Where the heavier nuclei go in HeH₄⁵⁺ as a piece of the face-centred cubic lattice

Sites 1–5 are fixed at (0,0,0), (0,1,1), (1,0,1), (1,2,1) and (2,1,1), in units of 1.8/√2. Arrangement I has He on 1; II has He on 2; III has He on 4. The other sites hold protons. An electron in ℝ³ has H = −½Δ − Σ Zᵢ/rᵢ in atomic units, Zᵢ being the 5 charges and rᵢ its distances to them. How do I, II and III rank by the ground energy E, and by E + U with the nuclear repulsion U?

Bounds are rounded outwards (lower ones down, upper ones up). Differences and the percentage come from the printed bounds.

First, each one's point group, its repulsion, and the upper bound from an atomic orbital exp(−Zᵢrᵢ) on the best site:
I (Cs): U = 8/1.8 + 2/√6.48 + 4/√9.72 is in [6.51311, 6.51312]. Site 1 feels the potential 2/1.8 + 2/3.12 ≈ 1.75, and gives E ≤ −3.74.
II (C₁): U = 9/1.8 + 3/√6.48 + 2/√9.72 is in [6.82001, 6.82002]. Site 2 feels the potential 3/1.8 + 1/2.55 ≈ 2.06, and gives E ≤ −4.05.
III (C₁): U = 8/1.8 + 3/√6.48 + 3/√9.72 is in [6.58520, 6.58521]. Site 4 feels the potential 2/1.8 + 1/2.55 + 1/3.12 ≈ 1.82, and gives E ≤ −3.82.

By Lieb's monotonicity theorem, E can't fall if none of the 10 distances shrinks. No matching of equal nuclei does that for any two of I, II and III.

Write E = −k²/2. Relative to −½Δ + k²/2, each k/rᵢ has the eigenvalue 1/n on the nth shell of Sturmians (hydrogen orbitals with exponent k) about its site. Raising these to 1/(N+1) past shell N can only strengthen the attraction, and dropping them only weaken it, so finite matrices enclose E (Birman–Schwinger). The table has these enclosures, and how many of the 3 pairs they order.
N | I | II | III | by E | by E+U | time
2 | [−5.57, −2.57] | [−5.58, −2.71] | [−5.57, −2.57] | 0 | 0 | 90 ms
4 | [−4.22, −3.45] | [−4.36, −3.78] | [−4.24, −3.52] | 0 | 0 | 0.1 s
6 | [−3.97, −3.71] | [−4.21, −4.01] | [−4.02, −3.77] | 1 | 0 | 0.3 s
9 | [−3.893, −3.802] | [−4.151, −4.086] | [−3.943, −3.859] | 2 | 0 | 3.2 s

N = 9 leaves open I/III in E, and I/II, I/III, II/III in E + U. The ground state is invariant under its point group, and the same shells give a floor ρ under the second invariant level. So an invariant Gaussian trial function with variance σ² has Temple's E ≥ ⟨H⟩ − σ²/(ρ − ⟨H⟩).
I: 308 functions (9.2 s) give E ≤ ⟨H⟩ ≤ −3.856759 and σ² ≤ 0.000120; with ρ = −3.1, E(I) ≥ −3.856759 − 0.000120/0.756759 ≥ −3.85692.
II: 565 functions (17 s) give E ≤ ⟨H⟩ ≤ −4.125276 and σ² ≤ 0.000157; with ρ = −2.99, E(II) ≥ −4.125276 − 0.000157/1.135276 ≥ −4.12542.
III: 565 functions (16 s) give E ≤ ⟨H⟩ ≤ −3.909467 and σ² ≤ 0.000148; with ρ = −3.11, E(III) ≥ −3.909467 − 0.000148/0.799467 ≥ −3.90966.

With the best bounds above, the differences in E are III − II in [0.21561, 0.21596] and I − III in [0.05254, 0.05291]. So II < III < I. The widest enclosure is 0.072% of the least difference between II and I, 0.268356. The differences in E + U are III − I in [0.01917, 0.01956] and II − III in [0.01884, 0.01921]. So I < III < II.